Two atoms in a one-dimensional trap with a point barrier

Atoms A and B of masses 2 and 1 move on a continuous line, each in a harmonic trap with ħ = ω = 1, at whose centre sits a fixed point barrier C. Pairs repel by gδ(x − x′), with g(AB) = 3, g(AC) = 10 and g(BC) = 5. E is the second level of odd parity.

Bounds are rounded outwards (lower ones down, upper ones up). Gaps come from the printed numbers.

In mass-scaled coordinates this is a plane oscillator, where a pair of reduced mass μ makes a δ line of strength γ = g√μ: 3√(2/3) = 2.4495 for AB, 10√2 = 14.142 for AC and 5√1 = 5.0000 for BC. Each ordering fills a wedge of angle φ, with cos²φ = (2/3) × 2/2² = 1/3 (54.736°) for BAC, cos²φ = (2/3) × 1/1² = 2/3 (35.264°) for ABC and φ = 90° for ACB. Free levels are 2, 2, 4, 4, 4, 4, 6, 6, …, and hard cores on all three pairs give 1 + 180°/54.736° in BAC, so 2 ≤ E ≤ 4.289.

In the free states with (1, 0) and (0, 1) quanta along and across AB, √π V = 2.4495 × [[1, 0], [0, 0]] + 14.142 × [[1/3, 0.4714], [0.4714, 2/3]] + 5.0000 × [[2/3, −0.4714], [−0.4714, 1/3]] ≈ [[10.497, 4.310], [4.310, 11.095]], with eigenvalues 6.476 and 15.116, so first order estimates 2 + 15.116/√π = 10.528, beyond even the hard-core value.

Weinstein weakens each line by letting it act on only n Hermite modes. With G their free resolvent, each negative eigenvalue of 1/γ + G(ε) is a level lifted above ε. Take ε = 3.47 and the mode x exp(−x²/2), which leaves 1.97 for the motion across. On one line G = Γ(−0.735)/2Γ(−0.235) = 0.45193. Between lines whose directions differ by θ, √π G = Σⱼ C(2j, j) 4⁻ʲ cos²ʲ⁻¹θ (cos²θ − 2j sin²θ)/(2j + 2 − ε):
AB and AC, θ = 54.736°: √(1/3) × [−1/1.47 − (1/2)/0.53 − (7/24)/2.53 − (55/432)/4.53 − (175/3456)/6.53 + …], so the whole series gives G = −0.57917
AB and BC, θ = 35.264°: √(2/3) × [−1/1.47 − (1/6)/2.53 − (5/27)/4.53 − (35/216)/6.53 + …], so G = −0.39270
AC and BC, θ = 180° − 90.000°: G = 0 at a right angle.
On AB, AC and BC, 1/γ + G = [[0.40825 + 0.45193, −0.57917, −0.39270], [−0.57917, 0.07071 + 0.45193, 0], [−0.39270, 0, 0.20000 + 0.45193]], with eigenvalues −0.0071, 0.613 and 1.43. Of two free levels under 3.47, one can stay, so E ≥ 3.47. At 3.52, [[0.931, −0.605, −0.383], [−0.605, 0.593, 0], [−0.383, 0, 0.723]] lifts zero of two, too few.

Rayleigh–Ritz with polynomials in each wedge's polar coordinates gives upper bounds. Gaps are relative to the shift from 2, about 1.77.
n | trial functions | lower | upper | gap | time
1 | hard cores | 3.47 | 4.29 | 46% | 0.097 s
2 | 18 | 3.759 | 3.815 | 3.2% | 0.12 s
4 | 60 | 3.76883 | 3.76954 | 0.040% | 0.16 s
8 | 126 | 3.769453 | 3.769529 | 0.0043% | 0.22 s
16 | 270 | 3.7695189 | 3.7695289 | 0.00056% | 0.49 s
32 | 432 | 3.7695273 | 3.7695289 | 9.0×10⁻⁵% | 1.3 s
So 3.7695273 ≤ E ≤ 3.7695289. Eight modes give 2.922 without AB (whose trial ⟨V⟩ is 0.364), 3.234 without AC (whose trial ⟨V⟩ is 0.068) and 3.507 without BC (whose trial ⟨V⟩ is 0.039).

The same methods enclose the other low levels of this symmetry.
level | free | bounds (lower at n = 8) | all cores hard
lowest | 2 | [2.860035, 2.860042] | 1 + 180°/90.000° ≈ 3.000 in ACB
third | 4 | [4.763673, 4.763682] | 3 + 180°/90.000° ≈ 5.000 in ACB
fourth | 4 | [4.838866, 4.838882] | 1 + 360°/90.000° ≈ 5.000 in ACB
fifth | 4 | [5.251762, 5.251776] | 1 + 180°/35.264° ≈ 6.104 in ABC
sixth | 4 | [5.70768, 5.70804] | 3 + 180°/54.736° ≈ 6.289 in BAC

Scaling all couplings:
g(AB), g(AC), g(BC) | lower at n = 16 | upper
0.3, 1, 0.5 | 2.5695118 | 2.5695129
1.5, 5, 2.5 | 3.3868751 | 3.3868851
6, 20, 10 | 4.0229276 | 4.0229344
30, 100, 50 | 4.2364167 | 4.2364199